Eight s and d bosons between the U(5), O(6) and SU(3) limits: the lowest L = 4 level

In the interacting boson model of a nucleus, eight bosons occupy one s and five d states. With n_d the number of d bosons, d̃_m = (−1)^m d_(−m) and T_k = [d† × d̃] coupled to rank k,
H = 40 n_d − Q·Q, Q = d†s + s†d̃ − 0.6 (√7/2) T₂,
in units of the quadrupole strength. Bound E, the lowest energy with angular momentum L = 4.

After allowing for any numerical error, bounds are rounded outwards (lower ones down, upper ones up), and gaps come from the printed numbers. In the pair matrices, diagonal elements are rounded down, and the others away from zero.

Q = 0.4 Q′ + 0.6 Q″ mixes generators of O(6) and SU(3), so Q·Q = 0.4 Q′·Q′ + 0.6 Q″·Q″ − 0.42 T₂·T₂. In the labels σ of O(6) and τ of O(5), Q′·Q′ = σ(σ + 4) − τ(τ + 3), while Q″·Q″ = C/2 − 3L(L + 1)/8 with the SU(3) Casimir C = λ² + μ² + λμ + 3λ + 3μ, and T₂·T₂ = [4n_d(n_d + 5) − 4τ(τ + 3) + L(L + 1)]/14. So at L = 4, H = f − 0.4 σ(σ + 4) − 0.3 C, with f = 40.6 n_d + 0.12 n_d² + 0.28 τ(τ + 3) + 5.1, and E is at least the sum of the parts' minima. This L allows τ = 2, 3, 4, 5, 6, … with n_d = τ, τ + 2, …, and f is least at n_d = 2, τ = 2. With σ ≤ 8 and C ≤ 16·19 (at λ = 16, μ = 0), E ≥ 89.58 − 38.4 − 91.2 ≥ −40.02. The first two parts both conserve τ, and together are tridiagonal in n_d, since σ(σ + 4) = 8·12 − P†P with P = d̃·d̃ − s². At τ = 2 the diagonal is (63.18, 145.82, 235.82, 333.18) and the off-diagonal −0.4·(√540, √528, √156), with no eigenvalue below 62.14. Next, τ = 3 has none below 101.80, τ = 4 none below 143.10 and τ = 5 none below 185.99, nor do the remaining τ. So E ≥ 62.14 − 91.2 ≥ −29.06.

H is also a sum over 28 pairs, once one-body terms are shared among 7 partners. On the pair states (s², d²) of spin 0, (sd, d²) of spin 2 and d² of spin 4, the pair Hamiltonian, rounded so that its lowest eigenvalues can only fall, is [−1.4286, −4.4722; −4.4722, 9.7028], [2.7671, 2.245; 2.245, 11.2328] and 10.6028, with lowest eigenvalues ≥ −3.0028, 2.2085 and 10.6028. So E ≥ 28·(−3.0028) ≥ −84.08. Fixing ⟨L·L⟩ = 20 gives −35.59. That optimum is no state, since its unrounded moments give ⟨|d†s − s†d̃|²⟩ ≈ −2.4 and ⟨T₃·T₃⟩ ≈ −0.090.

Squares of one-body operators can't be negative, so they can be subtracted from H first, as can any multiple of L·L − 20, which vanishes in this sector. The best choice, rounded, is O₁†·O₁ + 1.19 (L·L − 20), with O₁ = −0.4 d†s + 1.6 s†d̃ + 0.1 (√7/2) T₂. The pair matrices become [−0.8072, −1.61; −1.61, 22.0214], [−0.6054, 2.0205; 2.0205, 16.4539] and −0.8536, with lowest eigenvalues ≥ −0.9202, −0.8415 and −0.8536. So E ≥ 28·(−0.9202) ≥ −25.77. Unrounded, the bound is −25.46. Reoptimized, it falls to −35.57 without the squares of rank 2, while any other one kind can be left out to these digits.

The lowest L = 4 states of the three symmetry limits, and diagonalization (75 states), give upper bounds. The relaxations' moments are uncertified.
source | bound on E | ⟨n_d⟩ | ⟨n_d²⟩ | ⟨Q·Q⟩
U(5) vibrator | ≤ 22.39 | 2.00 | 4.00 | 57.62
O(6) γ-soft rotor | ≤ 55.53 | 3.67 | 15.25 | 91.14
SU(3) rotor | ≤ 97.61 | 5.20 | 28.82 | 110.39
diagonalization | ≤ 11.78 | 2.29 | 5.69 | 79.75
with squares (30 ms) | ≥ −25.46 | 0.81 | 5.38 | 58.02
pairs and L·L (20 ms) | ≥ −35.59 | 1.03 | 8.24 | 76.79
So −25.46 ≤ E ≤ 11.78, with the lower bound from the unrounded squares, which aren't printed. Relative to the quadrupole energy 79.75, the gaps are 65% for the separate Casimirs, 51% for the tridiagonal bound, 59% for pairs with ⟨L·L⟩ fixed and 47% with squares. Those last two fix only the mean of L·L, and mixing 5/68 of the true L = 16 level into the L = 0 one meets that at the energy (5/68)·296.88 + (63/68)·(−49.00) ≈ −23.57, which no positivity condition could exclude.

Two lower bounds and the upper bound, for even L up to 8:
L | tridiagonal | with squares | E ≤
0 | −108.39 | −49.24 | −49.00
2 | −70.62 | −42.15 | −20.81
4 | −29.06 | −25.46 | 11.78
6 | 16.21 | 0.84 | 48.89
8 | 65.16 | 36.94 | 90.38
E(2) − E(0) lies between 6.85 and 28.43, and the ratio [E(4) − E(0)]/[E(2) − E(0)] between 0.83 and 8.88.